17 strictly correlated electrons in a power-law dot with a Gaussian core

In the continuous plane, 17 electrons have a density ρ that is the sum of a part ∝ exp(−r²), holding 1, and a part ∝ (1 + r²/36)⁻⁵, holding 16. Pairs at distance d repel with w = 1/d. V is the least mean repulsion of any plan, a joint distribution of the 17 positions with density ρ.

Bounds on V are rounded outwards (lower ones down, upper ones up), and percentages come from the printed numbers unless stated otherwise.

A first bound uses only ∫r²ρ = 1·1 + 16·12 = 193. As Σ_{i<j} d² = 17Σ|r_i|² − |Σr_i|², the mean d² of the 136 pairs is at most (1/8)·193 = 24.125, and since w is falling and convex in d², V is at least 136 times w at that d²: V ≥ 27.6.

Upper bounds. The mean number N(r) within r is 1, 2, … at r = 0.625, 0.922, 1.18, 1.42, 1.65, 1.89, 2.12, 2.36, 2.61, 2.87, 3.16, 3.49, 3.86, 4.33, 4.95, 6.00. Cut ρ into 1700 thin annuli of equal weight, deal them into 100 equally likely configurations, optimize each one's angles and rotate it at random. Placing electrons at N(r) = t, 1 + t, 2 + t, … for 0 < t < 1 gives V ≤ 42.286, the zigzag t, 2 − t, 2 + t, 4 − t, 4 + t, … gives 42.204, and annealing the deal gives 42.172 (9 s).

Lower bounds. Suppose w ≥ g = u(r) + u(r′) + Σ_{l≤L} K_l(r, r′) cos lθ at all radii and mutual angles θ, where each kernel K_l is positive semidefinite. Summed over all pairs and self-pairs, its term is a sum of squared multipole moments, which average at least those of ρ (zero for l > 0). So V ≥ 16∫ρu + ½∬ρρK₀ − ½Σ∫ρK_l(r, r). A semidefinite program finds g in 20 radial splines, and interval arithmetic checks it everywhere, lowering it slightly where needed. Gaps to the best plan are relative to its repulsion:
L | unknowns | V ≥ | gap | time | g at r = r′ = 2.5
0 | 210 | 29.967 | 29% | 6 s | 0.200
1 | 420 | 37.817 | 10% | 14 s | 0.282 + 0.122 cos θ
2 | 630 | 40.536 | 3.9% | 14 s | 0.329 + 0.187 cos θ + 0.058 cos 2θ
3 | 840 | 41.580 | 1.4% | 16 s | 0.360 + 0.232 cos θ + 0.093 cos 2θ + 0.029 cos 3θ
4 | 1050 | 41.971 | 0.48% | 20 s | 0.380 + 0.265 cos θ + 0.119 cos 2θ + 0.050 cos 3θ + 0.015 cos 4θ
6 | 1470 | 42.124 | 0.11% | 31 s | 0.400 + 0.297 cos θ + 0.145 cos 2θ + 0.071 cos 3θ + 0.031 cos 4θ + 0.011 cos 5θ + 0.003 cos 6θ
8 | 1890 | 42.125 | 0.11% | 40 s | 0.400 + 0.297 cos θ + 0.145 cos 2θ + 0.071 cos 3θ + 0.031 cos 4θ + 0.011 cos 5θ + 0.003 cos 6θ
Terms of g under 0.0005 in size are left out.

So 42.125 ≤ V ≤ 42.172. What follows is uncertified. In the best plan, multipole fluctuations account for 8% of the unrounded gap (l = 1), 7% (l = 2), 7% (l = 3), 4% (l = 4) and 2% (l = 6). The rest is any other l, w − g on the plan's pairs, and discretization.

The bound's derivative approximates the Kantorovich potential v = δV/δρ; a trap −v would balance the repulsion. The last three columns are averages over the best plan, for an electron at r and for the count within r:
r | N(r) | ρ | v − v(8.5) | r² × outward force | distance to nearest neighbour | count's variance
0.27 | 0.20 | 0.86 | 6.19 | 0.03 | 1.2 | 0.2
0.48 | 0.61 | 0.80 | 6.07 | 0.16 | 1.2 | 0.2
1 | 2.29 | 0.61 | 5.54 | 1.22 | 1.2 | 0.4
1.4 | 3.92 | 0.48 | 5.02 | 2.68 | 1.2 | 0.5
1.9 | 6.06 | 0.36 | 4.34 | 4.90 | 1.4 | 0.1
2.3 | 7.75 | 0.29 | 3.81 | 6.86 | 1.6 | 0.4
2.7 | 9.35 | 0.23 | 3.31 | 8.74 | 1.8 | 0.3
3.2 | 11.12 | 0.16 | 2.75 | 10.77 | 2.0 | 0.7
3.8 | 12.85 | 0.10 | 2.17 | 12.75 | 2.2 | 0.2
4.7 | 14.64 | 0.052 | 1.48 | 14.52 | 2.7 | 0.5
6.8 | 16.41 | 0.0091 | 0.473 | 15.90 | 4.2 | 0.2
8.5 | 16.80 | 0.0023 | 0 | 16.27 | 6.0 | 0.2

How closely the rounded series for g follow w at r = r′ = 2.5 (rounded and not yet lowered, they can slightly exceed it):
θ | w | L = 1 | L = 2 | L = 4 | L = 8
15° | 1.532 | 0.400 | 0.560 | 0.782 | 0.881
30° | 0.773 | 0.388 | 0.520 | 0.661 | 0.702
45° | 0.523 | 0.368 | 0.461 | 0.517 | 0.521
60° | 0.400 | 0.343 | 0.394 | 0.396 | 0.398
75° | 0.329 | 0.314 | 0.327 | 0.318 | 0.327
90° | 0.283 | 0.282 | 0.271 | 0.276 | 0.283
105° | 0.252 | 0.250 | 0.230 | 0.251 | 0.253
120° | 0.231 | 0.221 | 0.207 | 0.231 | 0.232
150° | 0.207 | 0.176 | 0.196 | 0.203 | 0.206
180° | 0.200 | 0.160 | 0.200 | 0.199 | 0.200

Each program's dual is a relaxed pair distribution. In any plan 17 + 2⟨Σ_{i<j} cos lθ⟩ is a mean square, but these distributions need to keep it nonnegative only for l ≤ L:
l | L = 1 | L = 2 | L = 4 | L = 8 | plan
1 | 0.2 | 0.2 | 0.2 | 0.3 | 0.3
2 | −246 | 0.7 | 0.6 | 0.3 | 0.4
3 | 63 | −229 | 4 | 4 | 4
4 | 262 | 78 | 3 | 2.1 | 1.6
5 | −54 | 33 | −153 | 8 | 5
6 | −199 | 218 | 105 | 17 | 15